The magnetization curve of a spin-(½, 1, ½) Heisenberg strip with three sites, one triangle and one pentagon per cell

Each cell n ∈ ℤ has spins aₙ, bₙ and cₙ of lengths ½, 1 and ½ (ħ = 1), and

H = H₀ − h Sᶻ_total, with H₀ = Σₙ [aₙ·bₙ + aₙ·cₙ + cₙ·aₙ₊₁ + bₙ·bₙ₊₁ + cₙ·cₙ₊₁].

Bound M, the ground state's Sᶻ per cell, for h ≥ 0.

Bounds on energies, M and h are rounded outwards (lower ones down, upper ones up). Widths come from the printed bounds.

Let e(h) be the ground-state energy per cell. At h = 3.2, the translates of

K = a₂·b₂ + a₂·c₂ + c₁·a₂ + b₁·b₂ + c₁·c₂ − 3.2 aᶻ₂ − 1.25 bᶻ₁ − 1.95 bᶻ₂ − 1.6 cᶻ₁ − 1.6 cᶻ₂

add up to H. The lowest sectors of K begin at −4.497 for total Sᶻ = ½ (18 states), −4.785 for 3/2 (12), −4.9454 for 5/2 (5) and −4.15 for 7/2 (1). So e(3.2) ≥ −4.946.

Below, L ≤ e comes in the same way from clusters of up to eight spins, with the best added operator that cancels between translates. These are separate certificates, which are not printed, and L(3.2) = −4.706 improves on the bound from K. A matrix-product state with ⟨H₀⟩ ≤ ε and magnetization m (both rounded safely) gives e ≤ U = ε − hm, rounded up. Reversing all spins shows that M ≥ 0 for h > 0. A ground state at h is a trial state at h′, so (h′ − h)M ≤ U(h) − L(h′), and the best h′ on each side gives the last column. A cluster certificate proves M = 2 for h > 4.687.

h | ε | m | U | L | proved M
0 | −2.5318 | 0 | −2.5318 | −2.687 | within ±0.31
0.4 | −2.5038 | 0.1147 | −2.5496 | −2.707 | 0 to 0.47
0.8 | −2.4036 | 0.2803 | −2.6278 | −2.777 | 0 to 0.66
1.2 | −2.2249 | 0.4592 | −2.7759 | −2.923 | 0.08 to 0.84
1.6 | −1.9943 | 0.6241 | −2.9928 | −3.149 | 0.26 to 1.01
2 | −1.6912 | 0.7923 | −3.2758 | −3.447 | 0.44 to 1.16
2.4 | −1.2865 | 0.9759 | −3.6286 | −3.809 | 0.59 to 1.35
2.8 | −0.6172 | 1.2312 | −4.0645 | −4.2 | 0.77 to 1.57
3.2 | 0.046 | 1.4572 | −4.617 | −4.706 | 1.04 to 1.70
3.6 | 0.4729 | 1.5828 | −5.2251 | −5.313 | 1.29 to 1.78
4 | 0.9101 | 1.698 | −5.8819 | −5.979 | 1.46 to 1.84
4.4 | 1.4104 | 1.8169 | −6.5839 | −6.646 | 1.58 to 1.92
4.8 | 2.25 | 2 | −7.35 | −7.35 | 2

The trial magnetization rises at every step of this grid until it saturates.

At h = 2.4, the rows 1.6 and 3.2 give (−3.149 + 3.6286)/0.8 ≤ M ≤ (−3.6286 + 4.706)/0.8. That interval depends on the cluster (a run of sites in the order a₁, b₁, c₁, a₂, …) as follows. The row b₁…c₂ beats the −4.946 of K on the same cluster, because K has only simple weights and no other added operator.

best of up to three clusters of each length, by the sum of both L | L(1.6) | L(3.2) | M(2.4) | width, as a part of saturation | time
b₁…c₂ | −3.743 | −4.927 | 0 to 1.63 | 82% | 0.1 s
a₁…c₂ | −3.706 | −4.894 | 0 to 1.59 | 80% | 0.1 s
b₁…b₃ | −3.314 | −4.707 | 0.39 to 1.35 | 48% | 0.7 s
first table (up to 8 spins) | −3.149 | −4.706 | 0.59 to 1.35 | 38% | 4 s

The rounded table can't prove an exactly flat plateau, but it limits how wide one can be. A state of magnetization M has ⟨H₀⟩ ≥ L + hM for every row of the first table. To be a ground state it must lie at or below every trial energy, which is possible only between the fields listed here for chosen values of M.

M | ⟨H₀⟩ ≥ | lowest h | highest h
0 | −2.687 | 0 | (−2.2249 + 2.687)/0.4592 ≤ 1.01
1 | −1.4 | (−1.4 + 1.9943)/(1 − 0.6241) ≥ 1.58 | (0.046 + 1.4)/(1.4572 − 1) ≤ 3.17